Blume–Emery–Griffiths model on the 1/5-depleted square lattice, with J₁, J₁′, J₂, J₂′, K₁ and D

The infinite 1/5-depleted square lattice consists of the integer points (x, y) with x + 2y not divisible by 5, with metric R² = x² + y². Each site has a spin S = 0 or ±1, and H = Σ J SᵢSⱼ + Σ K Sᵢ²Sⱼ² + Σ D Sᵢ², counting each pair once, with couplings labelled by symmetry class.

class | R² | example | pairs per site
1 | 1 | (1,0) to (2,0) | 1
1′ | 1 | (0,1) to (1,1) | 1/2
2 | 2 | (1,0) to (0,1), ends share no class-1 neighbours | 1
2′ | 2 | (1,0) to (2,1), ends share 2 class-1 neighbours | 1/2

Bound the ground-state energy per site, E₀, for (J₁, J₁′, J₂, J₂′, K₁, D) = (3, 1, 1, 2, 2, 1), (5, −3, −3, 5, 3, 4), (12, 2, 4, −1, 12, 3) and (−3, 2, 1, 1, −1, 1).

With spatial averages Q = ⟨S²⟩, C = ⟨SᵢSⱼ⟩ and X = ⟨Sᵢ²Sⱼ²⟩, the energy per site is E = J₁C₁ + (1/2)J₁′C₁′ + J₂C₂ + (1/2)J₂′C₂′ + K₁X₁ + DQ. An inequality that holds in every state of a small cluster can be averaged over all the cluster's symmetry images. That makes it a linear constraint on these moments in any configuration, periodic or not. Below, a, b, c, … are the values on a cluster's sites, in order, and brackets give the classes of their pairs. Each step adds a constraint that the last optimum violates, and minimizes E again. The steps were picked from a wider search, with the final certificate known.

For (3, 1, 1, 2, 2, 1), E = Q + 3C₁ + (1/2)C₁′ + C₂ + C₂′ + 2X₁. Term by term, E ≥ −11/2 at the moments (Q, C₁, C₁′, C₂, C₂′, X₁) = (0, −1, −1, −1, −1, 0).
On the pair a (1,0), b (2,0) [in class 1], ab + a²b² ≥ 0 in all 3² states, so L₁ = C₁ + X₁ ≥ 0. It was −1 at the last optimum; now linear programming gives E ≥ −7/2 at (0, −1, −1, −1, −1, 1).
On the sites of L₁, a² − a²b² ≥ 0 in all 3² states, so L₂ = Q − X₁ ≥ 0. It was −1; now E ≥ −5/2 at (0, 0, −1, −1, −1, 0).
On the right triangle a (1,0), b (2,0), c (1,1) [ab, ac in class 1; bc in 2′], b² + c² + ab + ac + 2bc ≥ 0 in all 3³ states, so L₃ = Q + C₁ + C₂′ ≥ 0. It was −1; now E ≥ −3/2 at (0, 0, −1, −1, 0, 0).
On (1,0), (0,1), (1,1) [ac in 1; bc in 1′; ab in 2], a² + b² + 2ab + ac + bc ≥ 0 in all 3³ states, so L₄ = 2Q + C₁ + C₁′ + 2C₂ ≥ 0. It was −3; now E ≥ −1 at (1, 0, −1, −1/2, −1, 0).
On the sites of L₁, −a² − b² + a²b² ≥ −1 in all 3² states, so L₅ = 1 − 2Q + X₁ ≥ 0. It was −1; now E ≥ −1/2 at (1/2, 0, −1, 0, −1/2, 0).
The certificate is E + 1/2 = (3/2)L₁ + L₃ + (1/2)L₄ + (1/2)L₅, in which no term is negative. From above, a search of periodic cells suggests S = −1 at (0,−1), (0,1), (2,1), (0,3); S = +1 at (−1,0), (1,0), (3,0), (3,2); otherwise S = 0, with periods (4,−2), (2,4) (16-site cell). Per cell SᵢSⱼ sums to 0 over 16, 0 over 8, −8 over 16 and −4 over 8 pairs, and the moments are (1/2, 0, 0, −1/2, −1/2, 0), so E₀ = −1/2.
Relative to the ordering energy (a uniformly random configuration’s energy minus this one’s), 14/9 + 1/2 = 37/18, the gap went 243%, 146%, 97%, 49%, 24%, 0, and dropping one constraint reopens it to 73% (L₁), 49% (L₃), 49% (L₄) or 24% (L₅). The simpler choice of S = −1 where 2x − y ≡ 4 mod 5; S = +1 for 1; otherwise S = 0 (4-site cell) has moments (1/2, 0, −1/2, 0, −1/2, 0), so the certificate's nonzero term is L₄ = 1/2, and it lies (1/2)·(1/2) = 1/4 above the lower bound.

For (5, −3, −3, 5, 3, 4), E = 4Q + 5C₁ − (3/2)C₁′ − 3C₂ + (5/2)C₂′ + 3X₁. With L₁ to L₅, E ≥ −9/2 at (0, 0, 1, 1, 0, 0).
On (1,0), (0,1) [in class 2], the integer N = b−a has ⟨N⟩ = 0 and ⟨N²⟩ = 2Q − 2C₂, so N(N−1) ≥ 0 gives L₆ = Q − C₂ ≥ 0. It was −1; now E ≥ −5/2 at (1, −1, 1, 1, 0, 1).
On the sites of L₄, (2a−3b+c)(2a−3b+c−1) ≥ 0 gives L₇ = 7Q + 2C₁ − 3C₁′ − 6C₂ ≥ 0. It was −4; now E ≥ −1 at (1/2, 0, 1, 1/12, −1/2, 0).
On (0,1), (1,1) [in class 1′], (a−b)(a−b−1) ≥ 0 gives L₈ = Q − C₁′ ≥ 0. It was −1/2, but (1/2, 0, 1/2, 1/3, −1/2, 0) still reaches −1.
On the sites of L₄, a² + b² − 2ab + ac − bc ≥ 0 in all 3³ states, so L₉ = 2Q + C₁ − C₁′ − 2C₂ ≥ 0. It was −1/6; now E ≥ −3/4 at (1/2, 0, 1/2, 1/4, −1/2, 0).
The certificate is E + 3/4 = L₁ + (5/2)L₃ + (3/4)L₅ + (3/2)L₉ + (5/4)X₁. Take S = −1 at (0,−1), (−1,0), (1,0), (0,1); S = +1 at (3,0), (2,1), (3,2), (0,3); otherwise S = 0, with periods (4,−2), (2,4) (16-site cell). Per cell SᵢSⱼ sums to 0 over 16, 0 over 8, 8 over 16 and −4 over 8 pairs, and the moments are (1/2, 0, 0, 1/2, −1/2, 0), so E₀ = −3/4.
Relative to the ordering energy, 4 + 3/4 = 19/4, the gap went 79%, 37%, 5.3%, 5.3%, 0, and dropping one constraint reopens it to 21% (L₁), 37% (L₃), 16% (L₅) or 5.3% (L₉). The simpler choice of S = 0 everywhere has moments (0, 0, 0, 0, 0, 0), so the certificate's nonzero term is L₅ = 1, and it lies (3/4)·1 = 3/4 above the lower bound.

For (12, 2, 4, −1, 12, 3), E = 3Q + 12C₁ + C₁′ + 4C₂ − (1/2)C₂′ + 12X₁. With L₁ to L₉, E ≥ −3/2 at (1/2, 0, 1/2, −3/4, 1, 0).
On (1,0), (2,1) [in class 2′], (a−b)(a−b−1) ≥ 0 gives L₁₀ = Q − C₂′ ≥ 0. It was −1/2; now E ≥ −5/4 at (1/2, 0, 1/2, −3/4, 1/2, 0).
On the sites of L₆, b² + ab ≥ 0 in all 3² states, so L₁₁ = Q + C₂ ≥ 0. It was −1/4; now E ≥ −3/4 at (1/2, 0, 0, −1/2, 1/2, 0).
The certificate is E + 3/4 = 11L₁ + L₄ + (3/4)L₅ + (1/2)L₁₀ + 2L₁₁ + (1/4)X₁. Take S = −1 where 3x + y ≡ 2, 8 mod 10; S = +1 for 4, 6; otherwise S = 0 (8-site cell). Per cell SᵢSⱼ sums to 0 over 8, 0 over 4, −4 over 8 and 2 over 4 pairs, which matches the optimum, so E₀ = −3/4.
Relative to the ordering energy, 22/3 + 3/4 = 97/12, the gap went 9.3%, 6.2%, 0, and dropping one constraint reopens it to 130% (L₁), 22% (L₄), 9.3% (L₅), 3.1% (L₁₀) or 6.2% (L₁₁). For general couplings the multipliers are (2J₁ − J₁′)/2 on L₁, J₁′/2 on L₄, (2J₂ − J₂′ − 2D)/4 on L₅, −J₂′/2 on L₁₀, J₂ − J₁′ on L₁₁ and (2J₁′ + J₂′ + 4K₁ + 2D − 4J₁ − 2J₂)/4 on X₁. Varying D alone, the proof holds for 5/2 ≤ D ≤ 9/2. Below 5/2 the structure is beaten by S = −1 where 2x − y ≡ 2, 3 mod 5; otherwise S = +1 (4-site cell), with moments (1, −1, 1, −1, 1, 1). Above 9/2 it is beaten by S = 0 everywhere, with moments (0, 0, 0, 0, 0, 0).

For (−3, 2, 1, 1, −1, 1), E = Q − 3C₁ + C₁′ + C₂ + (1/2)C₂′ − X₁. With L₁ to L₁₁, E ≥ −11/2 at (1, 1, −1, −1, −1, 1).
On the sites of L₃, (2a−b−c)(2a−b−c−1) ≥ 0 gives L₁₂ = 3Q − 4C₁ + C₂′ ≥ 0. It was −2; now E ≥ −9/2 at (1, 1, −1, −1, 1, 1).
The certificate is E + 9/2 = (1/2)L₁₂ + (1/2)(1 − Q) + (1 − C₁) + (1 + C₁′) + (1 + C₂) + (1 − X₁). Take S = −1 where 3x + y ≡ 1, 2, 8, 9 mod 10; otherwise S = +1 (8-site cell). Per cell SᵢSⱼ sums to 8 over 8, −4 over 4, −8 over 8 and 4 over 4 pairs, which matches the optimum, so E₀ = −9/2.
Relative to the ordering energy, 2/9 + 9/2 = 85/18, the gap went 21%, 0, and dropping one constraint reopens it to 21% (L₁₂). For general couplings the multipliers are J₂′/2 on L₁₂, (3J₂′ − 2D)/2 on (1 − Q), −J₁ − 2J₂′ on (1 − C₁), J₁′/2 on (1 + C₁′), J₂ on (1 + C₂) and −K₁ on (1 − X₁). Varying J₂ alone, the proof holds for J₂ ≥ 0.

The searches whose results were kept took 0.2 s.